N-representability conditions along a potential curve: starting from one C=C bond and one C–C π bond of the molecule CC(C)=C=CO

We compare three geometries.
A. The molecule C₅H₈O (SMILES CC(C)=C=CO, with its heavy atoms numbered from the left). Bond lengths in Å: C2–C4, C4–C5 1.30.
B. The molecule C₅H₈O, with its C2–C4 bond stretched from 1.30 to 1.50 Å. Bond lengths in Å: C4–C5 1.30.
C. The molecule C₅H₈O, with its C2–C4 bond stretched from 1.30 to 1.70 Å. Bond lengths in Å: C4–C5 1.30.

We keep 6 electrons in 6 atom-centred combinations of RHF/6-31G orbitals, and freeze the other 40. They are 1 = sp(C2→C4), 2 = sp(C4→C2), 3 = pz(C4), 4 = pz(C5), 5 = p(C2), 6 = p(C4).

H = Σ h_pq E_pq + ½ Σ (pq|rs)(E_pq E_rs − δ_qr E_ps), where E_pq = a_p†a_q + b_p†b_q, and a and b annihilate up and down electrons. Our bounds are for this finite model, defined by these rounded integrals, with h_pq = h_qp, (pq|rs) = (qp|rs) = (rs|pq) and all others zero. Repulsion integrals under 2 were replaced by their mean field. All energies are in millihartree. H leaves out the nuclear repulsion and the frozen electrons' energy, which change with the geometry, so only the gaps can be compared between geometries. Each integral is given at A/B/C.
h11 = −2539/−2409/−2259, h22 = −2859/−2794/−2699, h33 = −2539/−2453/−2374, h44 = −1732/−1699/−1670, h55 = −2169/−2026/−1904, h66 = −2536/−2427/−2333, h12 = −691/−478/−333, h15 = 1/0/0, h16 = 2/2/2, h25 = 1/2/2, h26 = −3/−4/−4, h34 = −147/−144/−144, h56 = −136/−89/−58
(11|11) = 871/827/778, (11|22) = 573/513/458, (11|33) = 413/376/341, (11|44) = 226/208/194, (11|55) = 642/610/583, (11|66) = 415/376/342, (22|22) = 869/822/774, (22|33) = 637/616/596, (22|44) = 303/297/292, (22|55) = 421/382/348, (22|66) = 632/601/575, (33|33) = 616/612/609, (33|44) = 341/338/337, (33|55) = 329/302/278, (33|66) = 548/535/526, (44|44) = 615/621/625, (44|55) = 204/190/179, (44|66) = 328/323/319, (55|55) = 622/597/578, (55|66) = 340/311/287, (66|66) = 608/582/565
(12|12) = 15/12/11, (13|13) = 3/3/2, (15|15) = 78/69/60, (16|16) = 3/3/2, (23|23) = 87/83/80, (24|24) = 2/2/3, (25|25) = 3/3/2, (26|26) = 86/81/77, (34|34) = 6/6/6, (36|36) = 32/31/30, (56|56) = 6/6/5
(11|12) = 7/−2/−9, (11|34) = −10/−8/−6, (11|56) = −13/−16/−17, (22|12) = 16/7/0, (22|34) = −19/−18/−17, (22|56) = −11/−13/−14, (33|12) = 0/−3/−5, (33|34) = −8/−8/−7, (33|56) = −12/−14/−15, (44|12) = −2/−2/−2, (44|34) = −10/−10/−10, (44|56) = −6/−5/−5, (55|12) = −8/−12/−14, (55|34) = −6/−5/−4, (55|56) = −16/−18/−19, (66|12) = 0/−2/−4, (66|34) = −7/−7/−6, (66|56) = −13/−14/−15
(12|56) = 6/6/5, (13|23) = 6/4/4, (14|23) = 3/2/0, (15|16) = 6/4/3, (15|25) = 3/3/2, (15|26) = 26/21/17, (16|25) = 3/2/2, (16|26) = 6/5/4, (23|24) = −9/−9/−9, (25|26) = 5/3/2

We want one set of conditions that bounds the energy E of the lowest singlet well at all three geometries. Which are needed where? The variational 2-RDM (two-electron reduced density matrix) lower bound, or bootstrap, is a semidefinite program. Its unknowns are the one- and two-body moments (expectation values), and it minimizes ⟨H⟩ under conditions that the true state meets. The moments that it finds, the minimizer, need not be those of any state. They can be taken real, and averaged over spin rotations and the changes of orbitals' signs that leave H unchanged. We start with the sum rules ⟨N⟩ = 6, ⟨E_pq N⟩ = 6⟨E_pq⟩ and ⟨S²⟩ = 0, and with ⟨O†O⟩ ≥ 0 for every O that removes two electrons (the P condition), adds two (Q) or moves one (G). At each step we try further conditions, going on to larger ones, up to a limit, if none gains much. We shortlist them by their results, and from that list keep the cheapest that lowers the largest gap at least half as much as the best.

For orbital 1, say, α1 = a1†a1, β1 = b1†b1, α1′ = 1 − α1, n1 = E11, q1 = n1 − 1, S1 is its spin, and s1 projects on single occupation. Numbers are computed in floating point unless they are called proved. Proved bounds are rounded outwards. Unproved energies and gains can be off by 1 in their last digit, as we round them so that they add up. Working uses the printed numbers, an expectation value given without working uses the unrounded moments, and a 0 may be a small number rounded.

The upper bounds come from trial states. Their main configurations are given as the number of electrons in each orbital, with their weights rounded down.
At A, the lowest singlet eigenvector is at −9978.096, with 111111 23.7%, 021111 10.2%, 201111 8.7%, 111102 7.3%, 112011 6.0%, 110211 5.7%.
At B, the lowest singlet eigenvector is at −9290.637, with 111111 26.1%, 021111 11.1%, 201111 8.0%, 111102 7.0%, 112011 6.6%, 110211 5.8%.
At C, the lowest singlet eigenvector is at −8716.077, with 111111 28.7%, 021111 12.2%, 112011 7.2%, 201111 6.8%, 111102 6.4%, 110211 6.1%.

Step 1. P, Q and G leave gaps of 4.344, 5.774 and 7.574.

We look at A. We show a few of the moments, rounded, in units of 10⁻⁴. We mostly pick ones that differ a lot from the trial state's, or that a test below depends on.
moment | meaning | trial state | minimizer
S3·S5 | spin correlation of pz(C4) and p(C2) | −207 | −325
S3·S6 | spin correlation of pz(C4) and p(C4) | 194 | 307
S4·S5 | spin correlation of pz(C5) and p(C2) | 194 | 306
S4·S6 | spin correlation of pz(C5) and p(C4) | −206 | −327
E62² | a pair from sp(C4→C2) to p(C4) | −119 | −154
E32E42 | electrons from sp(C4→C2) to pz(C4) and from sp(C4→C2) to pz(C5) | 45 | 236
E63E54 | electrons from pz(C4) to p(C4) and from pz(C5) to p(C2) | 58 | 245
Against the trial state, the minimizer changes the terms of H that move no electrons by −8.60. Among the others, it saves most on moving two electrons from sp(C4→C2) to pz(C4) and pz(C5) (−0.34), then a pair from sp(C4→C2) to p(C4) (−0.30), then a pair from pz(C4) to p(C4) (−0.28).

To find the numbered tests, we scan thousands of simple inequalities at the minimizer, and pick a few that it breaks, favouring short ones with a large estimated gain.

Erdahl's T1 condition is ⟨O†O + OO†⟩ ≥ 0 for any sum O of products of three annihilators. The three-body terms cancel.
(1) This tests the amplitude for moving two electrons from pz(C4) and pz(C5) to p(C2) and p(C4) with the T1 operators u = a3a4b5, v = a5b5a6 and w = b3a4a5, writing (u,v) for ⟨u†v + vu†⟩.
(u,u) = ⟨α3α4β5 + α3′α4′β5′⟩ = ⟨1 − α3 − α4 − β5 + α3α4 + α3β5 + α4β5⟩ = 10000 − 5019 − 4981 − 4750 + 3 + 2533 + 2223 = 9
(v,v) = ⟨α5β5α6 + α5′β5′α6′⟩ = ⟨1 − α5 − β5 − α6 + α5β5 + α5α6 + β5α6⟩ = 10000 − 4750 − 4750 − 5250 + 1516 + 15 + 3219 = 0
(w,w) = ⟨β3α4α5 + β3′α4′α5′⟩ = ⟨1 − β3 − α4 − α5 + β3α4 + β3α5 + α4α5⟩ = 10000 − 5019 − 4981 − 4750 + 3345 + 2533 + 2427 = 3555
(u,v) = ⟨−a5†a6†a4a3⟩ = 7
(u,w) = ⟨−a3†b5†b3a5⟩ = −216
(v,w) = ⟨a6†b5†b3a4⟩ = 109
For O = 17u − 14v + w, (O,O) = 289(9) + 196(0) + 3555 − 476(7) + 34(−216) − 28(109) = −7572, which is impossible. The trial state gives 2760.

We look at B.
moment | meaning | trial state | minimizer
S3·S5 | spin correlation of pz(C4) and p(C2) | −265 | −405
S3·S6 | spin correlation of pz(C4) and p(C4) | 247 | 380
S4·S6 | spin correlation of pz(C5) and p(C4) | −265 | −409
E32E42 | electrons from sp(C4→C2) to pz(C4) and from sp(C4→C2) to pz(C5) | 47 | 294
E63E54 | electrons from pz(C4) to p(C4) and from pz(C5) to p(C2) | 59 | 230
Against the trial state, the minimizer changes the terms of H that move no electrons by −11.68. Among the others, it saves most on moving two electrons from sp(C4→C2) to pz(C4) and pz(C5) (−0.44), then a pair from sp(C2→C4) to p(C2) (−0.30), then a pair from sp(C4→C2) to p(C4) (−0.29).

(2) This tests the amplitude for moving two electrons from pz(C4) and pz(C5) to p(C2) and p(C4) with the T1 operators u = a3a4b6, v = a5a6b6 and w = a3b4a6.
(u,u) = ⟨α3α4β6 + α3′α4′β6′⟩ = ⟨1 − α3 − α4 − β6 + α3α4 + α3β6 + α4β6⟩ = 14
(v,v) = ⟨α5α6β6 + α5′α6′β6′⟩ = ⟨1 − α5 − α6 − β6 + α5α6 + α5β6 + α6β6⟩ = 1
(w,w) = ⟨α3β4α6 + α3′β4′α6′⟩ = ⟨1 − α3 − β4 − α6 + α3β4 + α3α6 + β4α6⟩ = 3654
(u,v) = ⟨a5†a6†a4a3⟩ = −11
(u,w) = ⟨−a4†b6†b4a6⟩ = −273
(v,w) = ⟨−a5†b6†b4a3⟩ = −94
For O = 15u + 11v + w, (O,O) = 225(14) + 121(1) + 3654 + 330(−11) + 30(−273) + 22(−94) = −6963, which is impossible. The trial state gives 2882.

We look at C.
moment | meaning | trial state | minimizer
S2·S3 | spin correlation of sp(C4→C2) and pz(C4) | 256 | 360
S3·S4 | spin correlation of pz(C4) and pz(C5) | −5040 | −5134
S3·S5 | spin correlation of pz(C4) and p(C2) | −324 | −483
S4·S6 | spin correlation of pz(C5) and p(C4) | −324 | −489
E32E42 | electrons from sp(C4→C2) to pz(C4) and from sp(C4→C2) to pz(C5) | 60 | 367
Against the trial state, the minimizer changes the terms of H that move no electrons by −15.01. Among the others, it saves most on moving two electrons from sp(C4→C2) to pz(C4) and pz(C5) (−0.55), then a pair from sp(C4→C2) to pz(C4) (−0.37), then a pair from sp(C4→C2) to p(C4) (−0.36).

T2 is like T1, but for products of a creator followed by two annihilators.
(3) This tests the spins and occupations of pz(C4), pz(C5) and p(C2) with the T2 operators u = b3†a3a4, v = b2†a2a4 and w = b5†a4a5.
(u,u) = ⟨α3β3′α4 + α3′β3α4′⟩ = ⟨β3 − α3β3 + α3α4 − β3α4⟩ = 5095 − 1663 + 6 − 3429 = 9
(v,v) = ⟨α2β2′α4 + α2′β2α4′⟩ = ⟨β2 − α2β2 + α2α4 − β2α4⟩ = 5524 − 2566 + 2650 − 2873 = 2735
(w,w) = ⟨α4α5β5′ + α4′α5′β5⟩ = ⟨β5 + α4α5 − α4β5 − α5β5⟩ = 4880 + 2517 − 2218 − 1308 = 3871
(u,v) = ⟨−a2†b3†b2a3⟩ = 240
(u,w) = ⟨a3†b5†b3a5⟩ = 322
(v,w) = ⟨a2†b5†b2a5⟩ = 340
For O = 15u − v − w, (O,O) = 225(9) + 2735 + 3871 − 30(240) − 30(322) + 2(340) = −7549, which is impossible. The trial state gives 2575. Mixing in 7549/10124 ≈ 75% of the trial state would repair it, so alone it can close at most that much of the gap.

(4) This tests the amplitude for moving two electrons from sp(C2→C4) and pz(C4) to sp(C4→C2) and pz(C5) with the T1 operators u = b2a3a4, v = a1a3b3 and w = a2b3a4.
(u,u) = ⟨β2α3α4 + β2′α3′α4′⟩ = ⟨1 − β2 − α3 − α4 + β2α3 + β2α4 + α3α4⟩ = −4, which is already impossible
(v,v) = ⟨α1α3β3 + α1′α3′β3′⟩ = ⟨1 − α1 − α3 − β3 + α1α3 + α1β3 + α3β3⟩ = 1664
(w,w) = ⟨α2β3α4 + α2′β3′α4′⟩ = ⟨1 − α2 − β3 − α4 + α2β3 + α2α4 + β3α4⟩ = 3197
(u,v) = ⟨−a4†b2†b3a1⟩ = −120
(u,w) = ⟨−a2†b3†b2a3⟩ = 240
(v,w) = ⟨−a2†a4†a3a1⟩ = −2277
For O = 3u − v − w, (O,O) = 9(−4) + 1664 + 3197 − 6(−120) − 6(240) + 2(−2277) = −449, which is impossible. The trial state gives 138.

T2′ extends T2 by letting each of its two squares add its own single annihilators, on any of the same orbitals, to O. Braces limit O to some orbitals. Three sets in braces give the orbitals for each of O's three factors. Doublet or quartet limits O to that spin. We can ask that a few orbitals have a positive reduced density matrix, with only the electron numbers and spins that the other orbitals can complete. Its higher moments are new unknowns, shared with any other condition on those orbitals.
A condition's cost is its number of Lagrange multipliers: one for an equation or inequality, and r(r + 1)/2 for each spin block with r rows, which makes 2034 for P, Q and G. Its gain is the rise in the bound when we add it and solve again.
To search for good orbitals for a type of condition, we estimate the gains of many choices at one geometry, solve with up to three of the most promising, and list the best at that geometry. Other candidates may just take the orbitals of a numbered test. In all we solve with 20 conditions, and list 11.
condition | cost | gain at A | gain at B | gain at C | largest gap
(3) alone | 1 | 0.472 | 0.609 | 0.670 | 6.904
(3) with any coefficients | 6 | 0.516 | 0.628 | 0.752 | 6.822
T1 on {6}{3,5}{4,6} | 24 | 0.639 | 0.660 | 0.635 | 6.939
T1 on {3}{1,2}{3,4} | 24 | 0.733 | 0.941 | 1.158 | 6.416
quartet T1 on {1,2,3,4,5} | 55 | 0.333 | 0.385 | 0.420 | 7.154
density matrix of {2,3,4} | 105 | 1.111 | 1.443 | 1.934 | 5.640
T2′ on {1,2}†{3,4}{3,4} | 139 | 1.158 | 1.344 | 1.526 | 6.048
T1 on {3,4,5,6} | 220 | 1.039 | 1.142 | 1.235 | 6.339
T1 on {1,2,3,4} | 220 | 1.323 | 1.682 | 2.164 | 5.410
T2 on {1,2,3,4}†{4}{2,3,4} | 246 | 1.232 | 1.557 | 1.912 | 5.662
T1 on {1,4}{3,4,5}{1,2,3,5} | 480 | 1.641 | 1.959 | 2.303 | 5.271
We keep T1 on {3}{1,2}{3,4}, and the gaps become 3.611, 4.833 and 6.416.

Step 2. The largest gap is at C.
moment | meaning | trial state | minimizer
S2·S4 | spin correlation of sp(C4→C2) and pz(C5) | −279 | −358
S3·S5 | spin correlation of pz(C4) and p(C2) | −324 | −522
S3·S6 | spin correlation of pz(C4) and p(C4) | 299 | 501
S4·S6 | spin correlation of pz(C5) and p(C4) | −324 | −502
E32² | a pair from sp(C4→C2) to pz(C4) | −81 | −280

(5) This tests the amplitude for moving two electrons from sp(C2→C4) and sp(C4→C2) to p(C2) and p(C4) with the T2 operators u = b4†a1a2, v = b4†a5a6 and w = b2†a1a4.
(u,u) = ⟨α1α2β4′ + α1′α2′β4⟩ = ⟨β4 + α1α2 − α1β4 − α2β4⟩ = 4907 + 20 − 2030 − 2888 = 9
(v,v) = ⟨β4′α5α6 + β4α5′α6′⟩ = ⟨β4 − β4α5 − β4α6 + α5α6⟩ = 4907 − 2213 − 2700 + 25 = 19
(w,w) = ⟨α1β2′α4 + α1′β2α4′⟩ = ⟨β2 − α1β2 + α1α4 − β2α4⟩ = 5523 − 2919 + 2246 − 2888 = 1962
(u,v) = ⟨a5†a6†a2a1⟩ = −22
(u,w) = ⟨−a4†b4†b2a2⟩ = 130
(v,w) = 0
For O = 18u + 12v − w, (O,O) = 324(9) + 144(19) + 1962 + 432(−22) − 36(130) − 24(0) = −6570, which is impossible. The trial state gives 4293. So alone it can close at most 6570/10863 ≈ 60% of the gap.

(6) This tests the amplitude for moving two electrons from pz(C4) and p(C2) to pz(C5) and p(C4) with the T1 operators u = a3a4b6, v = a3b3a5 and w = b3a4a6.
(u,u) = ⟨α3α4β6 + α3′α4′β6′⟩ = ⟨1 − α3 − α4 − β6 + α3α4 + α3β6 + α4β6⟩ = 9
(v,v) = ⟨α3β3α5 + α3′β3′α5′⟩ = ⟨1 − α3 − β3 − α5 + α3β3 + α3α5 + β3α5⟩ = 1625
(w,w) = ⟨β3α4α6 + β3′α4′α6′⟩ = ⟨1 − β3 − α4 − α6 + β3α4 + β3α6 + α4α6⟩ = 3061
(u,v) = ⟨−a4†b6†b3a5⟩ = −124
(u,w) = ⟨−a3†b6†b3a6⟩ = 334
(v,w) = ⟨−a4†a6†a5a3⟩ = −2091
For O = 4u − v − w, (O,O) = 16(9) + 1625 + 3061 − 8(−124) − 8(334) + 2(−2091) = −1032, which is impossible. The trial state gives 163.

We solve with 18 conditions, and list 8.
condition | cost | gain at A | gain at B | gain at C | largest gap
(5) alone | 1 | 0.135 | 0.365 | 0.563 | 5.853
(5) with any coefficients | 6 | 0.242 | 0.411 | 0.563 | 5.853
(6) with any coefficients | 6 | 0.349 | 0.419 | 0.491 | 5.925
density matrix of {2,3,4} | 105 | 0.580 | 0.760 | 1.078 | 5.338
quartet T2 on {3,4,5,6} | 300 | 0.831 | 0.927 | 1.033 | 5.383
T2′ on {3,4}†{3,4}{5,6} | 336 | 0.468 | 0.519 | 0.609 | 5.807
T1 on {1,4,6}{1,4,6}{2,3,5} | 423 | 1.519 | 1.863 | 2.056 | 4.360
T2 on {3,6}†{3,4,5}{4,5,6} | 484 | 0.598 | 0.669 | 0.736 | 5.680
We keep the density matrix of {2,3,4}, and the gaps become 3.031, 4.073 and 5.338.

Step 3. The largest gap is at C.
moment | meaning | trial state | minimizer
s2 | sp(C4→C2) singly occupied | 5829 | 5899
S2·S4 | spin correlation of sp(C4→C2) and pz(C5) | −279 | −372
S3·S5 | spin correlation of pz(C4) and p(C2) | −324 | −504
S3·S6 | spin correlation of pz(C4) and p(C4) | 299 | 469
E32² | a pair from sp(C4→C2) to pz(C4) | −81 | −167

(7) This tests the amplitude for moving a pair from sp(C4→C2) to p(C4) with the T1 operators u = a1a2b2, v = a1a4b4 and w = a1a6b6.
(u,u) = ⟨α1α2β2 + α1′α2′β2′⟩ = ⟨1 − α1 − α2 − β2 + α1α2 + α1β2 + α2β2⟩ = 1
(v,v) = ⟨α1α4β4 + α1′α4′β4′⟩ = ⟨1 − α1 − α4 − β4 + α1α4 + α1β4 + α4β4⟩ = 1509
(w,w) = ⟨α1α6β6 + α1′α6′β6′⟩ = ⟨1 − α1 − α6 − β6 + α1α6 + α1β6 + α6β6⟩ = 1845
(u,v) = ⟨a4†b4†b2a2⟩ = −77
(u,w) = ⟨a6†b6†b2a2⟩ = −133
(v,w) = ⟨a6†b6†b4a4⟩ = −52
For O = 20u + v + w, (O,O) = 400(1) + 1509 + 1845 + 40(−77) + 40(−133) + 2(−52) = −4750, which is impossible. The trial state gives 2569.

(8) This tests the amplitude for moving two electrons from sp(C2→C4) and sp(C4→C2) to p(C2) and p(C4) with the T2 operators u = b4†a1a2, v = b4†a5a6 and w = b1†a1a3.
(u,u) = ⟨α1α2β4′ + α1′α2′β4⟩ = ⟨β4 + α1α2 − α1β4 − α2β4⟩ = 4893 + 19 − 2035 − 2870 = 7
(v,v) = ⟨β4′α5α6 + β4α5′α6′⟩ = ⟨β4 − β4α5 − β4α6 + α5α6⟩ = 4893 − 2195 − 2701 + 32 = 29
(w,w) = ⟨α1β1′α3 + α1′β1α3′⟩ = ⟨β1 − α1β1 + α1α3 − β1α3⟩ = 4485 − 1536 + 2225 − 2456 = 2718
(u,v) = ⟨a5†a6†a2a1⟩ = −25
(u,w) = ⟨−a3†b4†b1a2⟩ = −134
(v,w) = 0
For O = 20u + 12v + w, (O,O) = 400(7) + 144(29) + 2718 + 480(−25) + 40(−134) + 24(0) = −7666, which is impossible. The trial state gives 4910.

We solve with 24 conditions, and list 11. From a long list like this one we also drop some at random, but never the best of all at that geometry.
condition | cost | gain at A | gain at B | gain at C | largest gap
(7) with any coefficients | 6 | 0.217 | 0.258 | 0.290 | 5.048
(8) with any coefficients | 6 | 0.244 | 0.387 | 0.454 | 4.884
density matrix of {1,2,5} | 105 | 0.643 | 0.793 | 0.903 | 4.435
T1 on {1,2,4,6} | 220 | 0.278 | 0.321 | 0.350 | 4.988
quartet T2 on {1,2,5,6} | 300 | 0.414 | 0.588 | 0.710 | 4.628
T2 on {3,6}†{3,6}{3,4,5} | 308 | 0.359 | 0.337 | 0.299 | 5.039
T2′ on {3,4,5,6}†{4}{3,4,5} | 442 | 0.202 | 0.216 | 0.251 | 5.087
T2 on {3,4,5,6}†{3,4}{4,5} | 484 | 0.290 | 0.292 | 0.315 | 5.023
density matrix of {1,2,4,5} | 860 | 1.212 | 1.605 | 2.035 | 3.303
T1 on {1,2,3,5,6} | 875 | 1.368 | 1.648 | 1.896 | 3.442
T2 on {3,4,6}†{3,5,6}{3,4,5,6} | 1206 | 0.456 | 0.477 | 0.506 | 4.832
We keep the density matrix of {1,2,4,5}, and the gaps become 1.819, 2.468 and 3.303.

Step 4. The largest gap is at C.
moment | meaning | trial state | minimizer
q4q5 | excess electrons in pz(C5) times excess electrons in p(C2) | −111 | −172
q4q6 | excess electrons in pz(C5) times excess electrons in p(C4) | 109 | 169
S3·S6 | spin correlation of pz(C4) and p(C4) | 299 | 461
S4·S5 | spin correlation of pz(C5) and p(C2) | 299 | 460
E63² | a pair from pz(C4) to p(C4) | −29 | −141

(9) This tests the amplitude for moving two electrons from pz(C4) and p(C2) to pz(C5) and p(C4) with the T1 operators u = a3a4b5, v = a3b4a5 and w = a4b4a6.
(u,u) = ⟨α3α4β5 + α3′α4′β5′⟩ = ⟨1 − α3 − α4 − β5 + α3α4 + α3β5 + α4β5⟩ = 13
(v,v) = ⟨α3β4α5 + α3′β4′α5′⟩ = ⟨1 − α3 − β4 − α5 + α3β4 + α3α5 + β4α5⟩ = 3093
(w,w) = ⟨α4β4α6 + α4′β4′α6′⟩ = ⟨1 − α4 − β4 − α6 + α4β4 + α4α6 + β4α6⟩ = 1677
(u,v) = ⟨−a4†b5†b4a5⟩ = 307
(u,w) = ⟨a6†b4†b5a3⟩ = 129
(v,w) = ⟨a4†a6†a5a3⟩ = 2146
For O = 5u − v + w, (O,O) = 25(13) + 3093 + 1677 − 10(307) + 10(129) − 2(2146) = −977, which is impossible. The trial state gives 188. So alone it can close at most 977/1165 ≈ 84% of the gap.

(10) This tests the amplitude for moving two electrons from pz(C4) and p(C2) to pz(C5) and p(C4) with the T2 operators u = a6†a3a4, v = b5†a4b4 and w = b6†b3a4.
(u,u) = ⟨α3α4α6′ + α3′α4′α6⟩ = ⟨α6 + α3α4 − α3α6 − α4α6⟩ = 5136 + 13 − 2734 − 2402 = 13
(v,v) = ⟨α4β4β5′ + α4′β4′β5⟩ = ⟨β5 + α4β4 − α4β5 − β4β5⟩ = 4863 + 1483 − 2181 − 2487 = 1678
(w,w) = ⟨β3α4β6′ + β3′α4′β6⟩ = ⟨β6 + β3α4 − β3β6 − α4β6⟩ = 5136 + 3400 − 2734 − 2709 = 3093
(u,v) = ⟨−a6†b4†b5a3⟩ = −129
(u,w) = ⟨a3†b6†b3a6⟩ = −308
(v,w) = ⟨b4†b6†b5b3⟩ = 2146
For O = 4u − v + w, (O,O) = 16(13) + 1678 + 3093 − 8(−129) + 8(−308) − 2(2146) = −745, which is impossible. The trial state gives 178.

We solve with 13 conditions, and list 7.
condition | cost | gain at A | gain at B | gain at C | largest gap
(9) alone | 1 | 0.474 | 0.541 | 0.567 | 2.736
T1 on {3,5}{3,4,6}{4,5,6} | 181 | 0.886 | 0.993 | 1.088 | 2.215
quartet T1 | 210 | 0.029 | 0.027 | 0.032 | 3.271
T2 on {3,5,6}†{3,5}{3,4,6} | 681 | 0.945 | 1.068 | 1.185 | 2.118
density matrix of {3,4,5,6} | 860 | 1.295 | 1.515 | 1.736 | 1.567
T1 on {2,3,4,5,6} | 875 | 0.968 | 1.089 | 1.206 | 2.097
T2′ on {3,5,6}†{3,4}{3,5,6} | 981 | 0.973 | 1.088 | 1.188 | 2.115
We keep T1 on {3,5}{3,4,6}{4,5,6}, and the gaps become 0.933, 1.475 and 2.215.

Step 5. The largest gap is at C.
moment | meaning | trial state | minimizer
s6 | p(C4) singly occupied | 7035 | 7102
S1·S3 | spin correlation of sp(C2→C4) and pz(C4) | −278 | −329
S2·S4 | spin correlation of sp(C4→C2) and pz(C5) | −279 | −322
S5·S6 | spin correlation of p(C2) and p(C4) | −5199 | −5262
E62² | a pair from sp(C4→C2) to p(C4) | −181 | −243

(11) This tests the amplitude for moving two electrons from sp(C2→C4) and sp(C4→C2) to p(C2) and p(C4) with the T1 operators u = a5a6b6, v = a1a2b6 and w = a3a4b6.
(u,u) = ⟨α5α6β6 + α5′α6′β6′⟩ = ⟨1 − α5 − α6 − β6 + α5α6 + α5β6 + α6β6⟩ = 4
(v,v) = ⟨α1α2β6 + α1′α2′β6′⟩ = ⟨1 − α1 − α2 − β6 + α1α2 + α1β6 + α2β6⟩ = 47
(w,w) = ⟨α3α4β6 + α3′α4′β6′⟩ = ⟨1 − α3 − α4 − β6 + α3α4 + α3β6 + α4β6⟩ = 25
(u,v) = ⟨a5†a6†a2a1⟩ = −23
(u,w) = ⟨a5†a6†a4a3⟩ = 9
(v,w) = ⟨a3†a4†a2a1⟩ = 1
For O = 3u + v − w, (O,O) = 9(4) + 47 + 25 + 6(−23) − 6(9) − 2(1) = −86, which is impossible. The trial state gives 19.9. So alone it can close at most 86/105.9 ≈ 81% of the gap.

(12) This tests the amplitude for moving a pair from p(C2) to p(C4) with the T2 operators u = b2†a5a6, v = b5†a2a6 and w = b6†a2a5.
(u,u) = ⟨β2′α5α6 + β2α5′α6′⟩ = ⟨β2 − β2α5 − β2α6 + α5α6⟩ = 5509 − 3010 − 2511 + 22 = 10
(v,v) = ⟨α2β5′α6 + α2′β5α6′⟩ = ⟨β5 − α2β5 + α2α6 − β5α6⟩ = 4857 − 3010 + 2758 − 3530 = 1075
(w,w) = ⟨α2α5β6′ + α2′α5′β6⟩ = ⟨β6 + α2α5 − α2β6 − α5β6⟩ = 5139 + 2729 − 2511 − 3530 = 1827
(u,v) = ⟨−a5†b5†b2a2⟩ = 51
(u,w) = ⟨a6†b6†b2a2⟩ = −122
(v,w) = ⟨−a6†b6†b5a5⟩ = −1329
For O = 4u + v + w, (O,O) = 16(10) + 1075 + 1827 + 8(51) + 8(−122) + 2(−1329) = −164, which is impossible. The trial state gives 207.

We solve with 16 conditions, and list 10.
condition | cost | gain at A | gain at B | gain at C | largest gap
(11) alone | 1 | 0.055 | 0.062 | 0.075 | 2.140
(12) with any coefficients | 6 | 0.000 | 0.010 | 0.060 | 2.155
(12) for every choice of orbitals | 120 | 0.000 | 0.008 | 0.058 | 2.157
T1 on {6}{1,3,5}{2,4,6} | 141 | 0.095 | 0.149 | 0.130 | 2.085
quartet T1 | 210 | 0.071 | 0.076 | 0.074 | 2.141
quartet T2 on {1,2,5,6} | 300 | 0.046 | 0.112 | 0.235 | 1.980
T1 on {1,2,3,5,6} | 875 | 0.202 | 0.334 | 0.571 | 1.644
T2′ on {1,2,5,6}†{5,6}{2,5,6} | 898 | 0.137 | 0.286 | 0.470 | 1.745
T2 on {1,2,5,6} | 2380 | 0.179 | 0.396 | 0.713 | 1.502
all of T1 | 2695 | 0.450 | 0.637 | 0.925 | 1.290
We keep T1 on {1,2,3,5,6}, and the gaps become 0.731, 1.141 and 1.644.

Step 6. The largest gap is at C.
moment | meaning | trial state | minimizer
S1·S3 | spin correlation of sp(C2→C4) and pz(C4) | −278 | −321
S3·S6 | spin correlation of pz(C4) and p(C4) | 299 | 340
S4·S6 | spin correlation of pz(C5) and p(C4) | −324 | −365
E32² | a pair from sp(C4→C2) to pz(C4) | −81 | −114
E63² | a pair from pz(C4) to p(C4) | −29 | −106

We solve with 15 conditions, and list 8.
condition | cost | gain at A | gain at B | gain at C | largest gap
quartet T1 | 210 | 0.006 | 0.005 | 0.001 | 1.643
quartet T2 on {1,2,3,4} | 300 | 0.003 | 0.001 | 0.000 | 1.644
T2′ on {1,2,5,6}†{5,6}{1,2,5,6} | 1806 | 0.009 | 0.090 | 0.195 | 1.449
T2 on {1,2,5,6}†{2,5,6}{1,2,5,6} | 2130 | 0.005 | 0.082 | 0.180 | 1.464
all of T1 | 2695 | 0.248 | 0.303 | 0.354 | 1.290
T2′ on {1,3,4,5} | 2928 | 0.092 | 0.119 | 0.174 | 1.470
T2′ on {1,2,3,4,5,6}†{1,3,5}{1,3,5,6} | 5919 | 0.337 | 0.506 | 0.650 | 0.994
T2 on {1,3,4,5,6}†{3,5,6}{2,3,4,6} | 6085 | 0.114 | 0.171 | 0.197 | 1.447
We keep all of T1, and the gaps become 0.483, 0.838 and 1.290.

The non-parallelity error, the largest gap less the smallest, has gone from 3.230 to 0.807. For comparison, P, Q and G would leave 0.809, 1.358 and 2.133 with all of T1 at a cost of 2695, or 0.093, 0.213 and 0.429 with all of T2′ at a cost of 30201.

For the conditions that we kept, the Lagrange multipliers write H as a constant plus terms with nonnegative expectation values (a sum-of-squares certificate, too long to print). Rounding them and the trial states, checking in exact arithmetic and rounding the result outwards proves −9978.580 ≤ E(A) ≤ −9978.095, −9291.476 ≤ E(B) ≤ −9290.636 and −8717.368 ≤ E(C) ≤ −8716.076.
Evaluating the certificate in the trial state shows where the remaining gap at C is, rounded so as to add up: 0.103 in P, 0.061 in Q, 0.680 in G, 0.063 in the density matrix of {2,3,4}, 0.060 in the density matrix of {1,2,4,5} and 0.323 in all of T1. The other conditions have under 0.001 each.